The first gap of a non-separable two-dimensional optical lattice, without searching the zone

An atom in the infinite continuum has H = −(∂x² + 2∂y²) + V, of period 2π in each coordinate, with

V = −C₁ − 1.5 C₂ + 0.6 C₃ − 0.6 C₄
C₁ = cos x
C₂ = cos y
C₃ = cos x cos y
C₄ = cos x cos 2y

All quantities are dimensionless, and Eₙ(k) is the nth Bloch level. Bound Δ = min E₂(k) − max E₁(k).

Bounds are rounded outwards (lower ones down, upper ones up). Percentages and bounds on Δ come from the printed numbers.

First compare with separable potentials. For factors in [−1, 1], a product falls short of 1 by at most the sum of their shortfalls, and is at most the mean of their squares. Both bounds are exact at the origin:

−1 + cos x + cos y ≤ C₃ ≤ 1/2 + (1/4) cos 2x + (1/4) cos 2y
−1 + cos x + cos 2y ≤ C₄ ≤ 1/2 + (1/4) cos 2x + (1/4) cos 4y
V ≥ V₋ = −0.9 − 0.4 cos x − 0.15 cos 2x − 0.9 cos y − 0.15 cos 4y
V ≤ V₊ = 0.9 − 1.6 cos x + 0.15 cos 2x − 1.5 cos y − 0.45 cos 2y

Their bands are sums of one-dimensional bands, whose edges are periodic or antiperiodic levels. Leaving out the constants:

axis | V₋: band 1 starts above | V₋: band 2 starts above | V₊: band 1 ends below
x | −0.086 | 0.439 | −0.728
y | −0.188 | 0.893 | −0.452

So E₁ ≤ 0.9 − 0.728 − 0.452 = −0.28 and, exciting along x, E₂ ≥ −0.9 + 0.439 − 0.188 = −0.649. These bounds overlap, so they don't decide whether there is a gap.

Next put walls at x, y = ±π. Every Bloch state is allowed by free (Neumann) walls, and every state within hard (Dirichlet) walls obeys any Bloch condition. So at all k, E₂ is at least the second free level N₂, and E₁ at most the first hard level D₁. The box's states separate by parity. Term by term V ≥ −(1×1 + 1.5×1 + 0.6×1 + 0.6×1) = −3.7, and subdividing the cell proves V ≥ v = −2.51.

The factor cosⁿ(x/2) vanishes on the walls, and has ⟨−∂x²⟩ = n²/(8n − 4) and ⟨cos hx⟩ = n!²/[(n − h)!(n + h)!]. The product with n = 2 and 2 has kinetic energy 1/3 + 2/3, and ⟨C₁⟩ = 2/3, ⟨C₂⟩ = 2/3, ⟨C₃⟩ = 4/9 and ⟨C₄⟩ = 1/9. So D₁ ≤ −0.466.

N₂ is the least of the second all-even free level and the other parities' lowest ones. To see how one is bounded, take the lowest that is odd only in x.

function | kinetic energy t | mean square
f₁ = sin(x/2) | 0.25 | 1/2
f₂ = sin(3x/2) | 2.25 | 1/2
f₃ = sin(x/2) cos y | 2.25 | 1/4
f₄ = sin(3x/2) cos y | 4.25 | 1/4
f₅ = sin(x/2) cos 2y | 8.25 | 1/4
f₆ = sin(3x/2) cos 2y | 10.25 | 1/4
f₇ = sin(x/2) cos 3y | 18.25 | 1/4
f₈ = sin(3x/2) cos 3y | 20.25 | 1/4

C₁f₁ = −(1/2) f₁ + (1/2) f₂
C₂f₁ = f₃
C₃f₁ = −(1/2) f₃ + (1/2) f₄
C₄f₁ = −(1/2) f₅ + (1/2) f₆
Vf₁ = 0.5 f₁ − 0.5 f₂ − 1.8 f₃ + 0.3 f₄ + 0.3 f₅ − 0.3 f₆
C₁f₃ = −(1/2) f₃ + (1/2) f₄
C₂f₃ = (1/2) f₁ + (1/2) f₅
C₃f₃ = −(1/4) f₁ + (1/4) f₂ − (1/4) f₅ + (1/4) f₆
C₄f₃ = −(1/4) f₃ + (1/4) f₄ − (1/4) f₇ + (1/4) f₈
Vf₃ = −0.9 f₁ + 0.15 f₂ + 0.65 f₃ − 0.65 f₄ − 0.9 f₅ + 0.15 f₆ + 0.15 f₇ − 0.15 f₈

Orthogonal to f₁ and f₃, H ≥ t + v ≥ 2.25 − 2.51 = −0.26. So E = −0.51 is a lower bound if the Schur complement of H − E on f₁ and f₃ is nonnegative. Each other function lowers that by at most the product of its couplings over t + v − E, which leaves 1/2 × [[a, b], [b, c]], with
a = 1.26 − 0.25/0.25 − 0.045/2.25 − 0.045/6.25 − 0.045/8.25 ≥ 0.227
c = 1.705 − 0.0225/0.25 − 0.21125/2.25 − 0.405/6.25 − 0.01125/8.25 − 0.01125/16.25 − 0.01125/18.25 ≥ 1.453
|b| = |−0.9 + 0.075/0.25 + 0.0975/2.25 + 0.135/6.25 + 0.0225/8.25| ≤ 0.533
As a > 0 and ac ≥ b², this level is at least −0.51. That is above the −0.649 from V₋.

In large bases of sines and cosines, Ritz's method and a Schur complement, with V ≥ −2.51 on the omitted functions, give:

walls | first function | its energy | lowest level | second level
free | 1 | 0 | [−0.718, −0.717] | [0.705, 0.706]
free | sin(y/2) | 1.25 | [0.623, 0.624] | –
free | sin(x/2) | 0.75 | [0.06871, 0.06872] | –
free | sin(x/2) sin(y/2) | 2.15 | [1.657, 1.658] | –
hard | cos(x/2) cos(y/2) | −0.35 | [−0.52858, −0.52857] | –

So N₂ ≥ 0.06871, from the sin(x/2) level, D₁ ≤ −0.52857, and Δ ≥ 0.59728. Conversely, E₂ ≤ 0.06872 at k = (1/2, 0) and E₁ ≥ −0.52858 at (1/2, 1/2), so Δ ≤ 0.59730. Reflected in the walls, a box's states are Bloch states, and here the walls lose nothing within the precision. Smaller bases, with at least one function for each level, fall short of that upper bound on Δ as follows.

kinetic energy up to | free functions | N₂ ≥ | D₁ ≤ | Δ ≥ | relative shortfall | time
1 | 5 | −1.37 | −0.34 | −1.03 | 272% | 41 ms
2.5 | 9 | −0.15 | −0.34 | 0.19 | 68% | 80 ms
5 | 16 | 0.064 | −0.516 | 0.580 | 2.9% | 44 ms
10 | 28 | 0.0675 | −0.5216 | 0.5891 | 1.4% | 41 ms
20 | 51 | 0.06868 | −0.52848 | 0.59716 | 0.023% | 59 ms
40 | 98 | 0.06871 | −0.52857 | 0.59728 | 0.0033% | 60 ms

Moving one pair of walls to 0 and 2π gives N₂ ≥ −0.668 and D₁ ≤ 0.163 for x; N₂ ≥ −0.584 and D₁ ≤ 0.65 for y. Each of these fails to separate the bands.